Two-sided bounds on the ionization energies of trans-nitrous acid

trans-Nitrous acid, HONO, is a chain H–O–N–O′ with dihedral angle τ (0° is cis), with z pointing from O to N and H in the yz plane on the +y side. It has O–H = 0.97 Å, O–N = 1.40 Å, O′–N = 1.17 Å, ∠HON = 103°, ∠O′NO = 111° and τ = 180°. Ĥ is the Coulomb Hamiltonian of 18 electrons (6 more are frozen) in 11 orbitals: 4a′² 5a′² 6a′² 7a′² 8a′² 1a″² 9a′² 2a″² 10a′² of Hartree–Fock (RHF) in cc-pVDZ, and the lowest 2 of the 4 virtual combinations closest to the STO-3G space. Its rounded integrals define a finite-basis problem, not the continuum one. Energies are in eV, with totals counted from E(RHF) = −204.658 Eh. The Fock levels are 4a′ −43.76 (46% on O′), 5a′ −38.24 (60% on O), 6a′ −25.62 (37% on O′), 7a′ −21.34, 8a′ −19.72 (45% on O′), 1a″ −18.52 (40% on N), 9a′ −16.73 (47% on O), 2a″ −14.12 (67% on O), 10a′ −12.26 (46% on O′), 3a″ 4.29 (57% on N) and 11a′ 11.72 (50% on N). Percentages are uncertified weights of orbitals on atoms and, below, of vectors in excitations i → a of the RHF determinant (only the largest are listed).

ψ is the lowest of 642 ¹A′ states (in Cs). Bound the vertical ionization energies I₁ ≤ I₂ ≤ …, counted within each symmetry, to ²A′ and ²A″ states of HONO⁺ in the same orbitals, with trial spaces of up to n + 1 holes and n particles (1h, 2h1p, …) and sharp floors under higher levels. Bounds are rounded outwards. Widths are taken from the printed bounds; other table entries, intermediate steps and diagnostics use unrounded values.

As exceptions, the intervals for I + ε and comparisons between bounds come from the printed numbers. In the tables, the Ritz value θ₁ is an upper bound, and so is rounded up.

A converged Temple bound fixes ψ's energy at −2.5242. Counted from there, Ritz values θ_j are upper bounds on I_j. Let W be the Gram matrix of their residuals, with W₁₁ = σ₁². Let β_m be level m + 1, rounded down after an untimed diagonalization and proved by a Cholesky factorization, so that I_(m+1) ≥ β_m. If θ_m < β_m, the eigenvalues of the m×m matrix θ_j δ_jk − W_jk/√((β_m − θ_j)(β_m − θ_k)) are lower bounds on I₁ to I_m (Lehmann; Temple for m = 1).

²A′ has 2760 states, beginning with 87% 10a′ hole, 75% 9a′ hole, 74% 2a″ 10a′ → 3a″ and 67% 8a′ hole, and β₁ = 14.59, β₂ = 17.09 and β₃ = 17.32. The bare 10a′ hole has θ = 12.263 + 2.524, and 39% of its variance is from 2h1p terms; its largest part is 9.5% 1a″² 10a′ → 3a″². At 3h2p, θ₁ = 11.112, θ₂ = 14.818, W₁₁ = 9.703, W₂₂ = 13.01 and |W₁₂| = 0.3262. Temple gives I₁ ≥ 11.112 − 9.703/(14.59 − 11.112) ≈ 8.32. For m = 2 the diagonal is 11.112 − 9.703/5.978 = 9.49 and 14.818 − 13.01/2.272 = 9.09, and the coupling 0.3262/√(5.978×2.272) = 0.0885, so I₁ ≥ 9.07 and I₂ ≥ 9.50.
space | size | ms | θ₁ | σ₁ | I₁ ≥ (m = 1) | I₁ ≥ (m = 2) | I₁ ≥ (m = 3) | I₂ without β₁
1h | 7 | 26 | 14.79 | 11.6 | – | – | – | ≤ 19.26
2h1p | 88 | 25 | 12.90 | 8.88 | −33.46 | −208 | – | [−5.85, 16.73]
3h2p | 610 | 53 | 11.12 | 3.11 | 8.32 | 9.07 | – | [9.50, 14.82]
4h3p | 1780 | 860 | 10.99 | 1.39 | 10.45 | 10.66 | 8.58 | [13.66, 14.63]
At 4h3p, m = 2 is 1.6 times as tight as Temple. At 4h3p, m = 3 is 4.5 times looser than Temple.

²A″ has 2685 states, beginning with 84% 2a″ hole, 83% 10a′² → 3a″, 64% 1a″ hole and 82% 9a′ 10a′ → 3a″, and β₁ = 14.73, β₂ = 16.63 and β₃ = 18.19. The bare 2a″ hole has θ = 14.119 + 2.524, and 38% of its variance is from 2h1p terms; its largest part is 9.8% 1a″² 2a″ → 3a″². At 3h2p, Temple gives I₁ ≥ 12.923 − 3.240²/(14.73 − 12.923) ≈ 7.11.
space | size | ms | θ₁ | σ₁ | I₁ ≥ (m = 1) | I₁ ≥ (m = 2) | I₁ ≥ (m = 3) | I₃ without β₂
1h | 2 | 13 | 16.65 | 11.4 | – | – | – | –
2h1p | 83 | 23 | 14.73 | 8.96 | – | – | – | ≤ 18.72
3h2p | 605 | 47 | 12.93 | 3.24 | 7.11 | −9.18 | 4.26 | [11.09, 16.82]
4h3p | 1775 | 770 | 12.78 | 1.45 | 11.69 | 12.22 | 12.38 | [15.43, 16.66]
At 4h3p, m = 3 is 2.7 times as tight as Temple. At 3h2p, m = 2 is 3.8 times looser than Temple.

The best bounds, including those from β, compare with Koopmans' theorem (ε is the Fock level, as rounded) as follows, for the distinct tabulated levels enclosed to within 2 eV:
state | largest part | I | width/I | Koopmans' −ε | I + ε
1 ²A′ | 87% 10a′ hole | [10.66, 10.99] | 3.0% | 12.26 | [−1.60, −1.27]
1 ²A″ | 84% 2a″ hole | [12.38, 12.78] | 3.2% | 14.12 | [−1.74, −1.34]
2 ²A′ | 75% 9a′ hole | [14.59, 14.63] | 0.27% | 16.73 | [−2.14, −2.10]
3 ²A″ | 64% 1a″ hole | [16.63, 16.66] | 0.18% | 18.52 | [−1.89, −1.86]